Weighted clusters for the spin-1/2 Heisenberg model on the spinel lattice, J = (1, 1)

Spins 1/2 sit on the infinite spinel lattice (a pyrochlore lattice coupled to a diamond lattice's sites). Its 3D cell has six sites (A1 to A4, B1, B2), and A2(0,0,1) is A2 shifted by (0,0,1) cells. Each cell's 36 bonds form two symmetry classes:
class 1, J₁ = 1: A1–A2, A1–A2(0,0,1), A1–A3, A1–A3(−1,0,0), A1–A4, A1–A4(0,−1,0), A2–A3, A2–A3(−1,0,−1), A2–A4, A2–A4(0,−1,−1), A3–A4, A3–A4(1,−1,0) (between octahedral sites, making a connected net)
class 2, J₂ = 1: A1–B1(−1,0,0), A1–B1(0,−1,0), A1–B1(0,0,1), A1–B2, A1–B2(−1,1,0), A1–B2(−1,0,−1), A2–B1, A2–B1(−1,0,0), A2–B1(0,−1,0), A2–B2(0,0,−1), A2–B2(−1,0,−1), A2–B2(−1,1,−1), A3–B1, A3–B1(0,−1,0), A3–B1(0,0,1), A3–B2, A3–B2(0,1,0), A3–B2(0,0,−1), A4–B1, A4–B1(−1,0,0), A4–B1(0,0,1), A4–B2(0,1,0), A4–B2(−1,1,0), A4–B2(−1,1,−1) (between octahedral and tetrahedral sites, making a connected net)
H = Σ J Sᵢ·Sⱼ counts each bond once, with ħ = 1. Bound the ground-state energy per site, e.

Bounds are rounded outwards (lower ones down, upper ones up), and a tiny safety margin can shift even round values. Gaps and percentages come from the printed numbers.

Let c₁, c₂ be the means of ⟨S·S⟩ over each class. Then e = 2c₁ + 4c₂. Adding angular momenta shows 2c₁ + 6c₂ ≥ −2 on a square pyramid (A1, A2, A3(−1,0,0), B1(−1,0,0), B2(−1,0,−1)) and 6c₁ + 3c₂ ≥ −7/4 on a triangular bipyramid (A1, A2, A4, A3, B1(−1,0,0)). Multiplying by 0.6 and 2/15 and summing gives e ≥ −1.4334.

Any state bounds e from above. These repeat a unit along the given cell vectors, perhaps with commuting or disjoint gates on top, so that interval arithmetic can evaluate them on the infinite lattice.
optimized unit | repeated by | e ≤
24 unentangled spins | (1,0,0) (1,−1,1) (0,2,2) | −0.5744
18 spins with 108 commuting gates exp(−iθSᶻSᶻ), one a bond, in local axes | (1,0,0) (1,−1,1) (0,1,2) | −0.7103
one 16-site and one 8-site cluster | (1,0,0) (1,−1,1) (0,2,2) | −0.6547
one 16-site and one 8-site cluster joined by six 4-site gates | (1,0,0) (1,−1,1) (0,2,2) | −0.6885

For Anderson's cluster bound, spread one cell's total couplings, 12 for c₁ and 24 for c₂, over the matching terms in a cluster, to make an operator W. Averaged over its symmetry copies, ⟨W⟩ = 6e in the ground state, so e ≥ λ/6 for its lowest eigenvalue λ. The weights can be tuned, and other terms added with weights that cancel over equivalent places, since neither changes that average. These are six of 50 clusters tried with tuned weights, each the best trade-off of bound and simplicity in its size range, except III, picked as a weaker contrast:
I, B1 with four of its twelve neighbours: B1, A1(1,0,0), A2(1,0,0), A4(1,0,0), A3
II, a class-1 bond with six of its 17 neighbours: A1, A2, A3, A4, B1(0,0,1), B1(−1,0,0), B1(0,−1,0), B2(−1,0,−1)
III, a class-1 tetrahedron with four of its 22 neighbours: A1, A2, A3, A4, B1, B1(−1,0,0), B1(0,−1,0), B1(0,0,1)
IV, a triangle with eight of its 22 neighbours: A1, A3(−1,0,0), B1(−1,0,0), A2(0,0,1), A4(0,−1,0), B2(−1,1,0), B2(−1,0,−1), A2, A4, A2(−1,0,0), A4(−1,0,0)
V, B1 with its twelve neighbours: B1, A2, A3, A4, A1(1,0,0), A1(0,1,0), A1(0,0,−1), A2(1,0,0), A2(0,1,0), A3(0,1,0), A3(0,0,−1), A4(1,0,0), A4(0,0,−1)
VI, A1 with its twelve neighbours and two further sites: A1, A2, A3, A4, A2(0,0,1), A3(−1,0,0), A4(0,−1,0), B1, B2(−1,0,0), B2, B1(−1,0,0), B1(0,−1,0), B1(0,0,1), B2(−1,1,0), B2(−1,0,−1)

The table has certified lower bounds on e, with the number of free weights in brackets. The gap is from a row's best bound to the best trial state's energy, relative to that energy's magnitude, 0.7103.
cluster | sites | bonds by class | equal weights | tuned weights | added pair terms | added four-site terms | gap | seconds
I | 5 | 4+4 | −1.5001 | −1.3241 (4) | none free | −1.2649 (5) | 78% | <0.1
II | 8 | 6+11 | −1.2697 | −1.1405 (9) | −1.1387 (11) | −1.0937 (65) | 54% | 0.3
III | 8 | 6+12 | −1.2329 | none free | none free | none free | 74% | 0.1
IV | 11 | 12+16 | −1.2034 | −1.0450 (8) | −1.0427 (10) | −1.0153 (69) | 43% | 2
V | 13 | 18+12 | −0.9474 | −0.9370 (1) | none free | −0.9304 (5) | 31% | 1
VI | 15 | 12+30 | −1.0609 | −0.9691 (4) | −0.9670 (7) | not run | 36% | 12
On V, tuned weights close 4.4% of the gap from −0.9474, added pair terms none and added four-site terms 2.8%. The 13 sites of V beat the 15 of VI by 0.0366.

Number the sites of V from 1 to 13. Each row's terms share its weight evenly.
for | terms | equal weight | mean in a ground state of that W | tuned weight
c₁ | 2–3, 2–4, 3–4, 5–8, 5–12, 6–9, 6–10, 7–11, 7–13, 8–12, 9–10, 11–13 | 8 | −0.182 | 9
c₁ | 2–7, 3–5, 4–6, 8–11, 9–13, 10–12 | 4 | −0.307 | 3
c₂ | 1–2, 1–3, 1–4, 1–5, 1–6, 1–7, 1–8, 1–9, 1–10, 1–11, 1–12, 1–13 | 24 | −0.125 | 24
Equal weights let c₁ be −0.307 on 2–7 but −0.182 on the equivalent 2–3. Tuning gives these two terms the weights 0.50 and 0.75, and both means become −0.218 in a mixture of the tuned W's lowest states. For total Sᶻ = 1/2, 3/2, 5/2, 7/2, 9/2, W's lowest levels are −5.6215, −5.6215, −5.5435, −5.1842, −4.6250, and no other sector goes below the least of them. With these rounded weights, interval Cholesky factorization proves W ≥ −5.6215, so e ≥ −0.9370.

The best lower bound is the table's entry for V with added four-site terms, whose certificate isn't printed. So −0.9304 ≤ e ≤ −0.7103, which is 0.1359 to 0.3560 below the unentangled state's −0.5744.
uncertified mean | optimum of cluster V | best trial state | difference × coefficient in e
c₁ | −0.1871 | 0.0364 | 0.4470
c₂ | −0.1390 | −0.1958 | −0.2272
The last column adds up to 0.2198, which differs from cluster V's gap of 0.2201 owing to rounding.

Retuning cluster V, without added terms, at other values of J₂ gives these bounds, beside its uncertified means:
J₂ | e ≥ | c₁ | c₂
0.25 | −0.5786 | −0.24 | −0.09
0.5 | −0.6870 | −0.22 | −0.12
0.75 | −0.8120 | −0.22 | −0.12
1.25 | −1.0810 | −0.13 | −0.16
1.5 | −1.2501 | 0.04 | −0.22
2 | −1.8334 | 0.25 | −0.29
Used as a trial state at another J₂, the original ground state has energy e + (4c₂)(J₂ − 1), which can't be below that row's bound. Since e ≤ −0.7103, J₂ = 1.5 gives c₂ ≥ (−1.2501 + 0.7103)/2 ≥ −0.270 and J₂ = 0.25 gives c₂ ≤ (−0.5786 + 0.7103)/(−3) ≤ −0.043.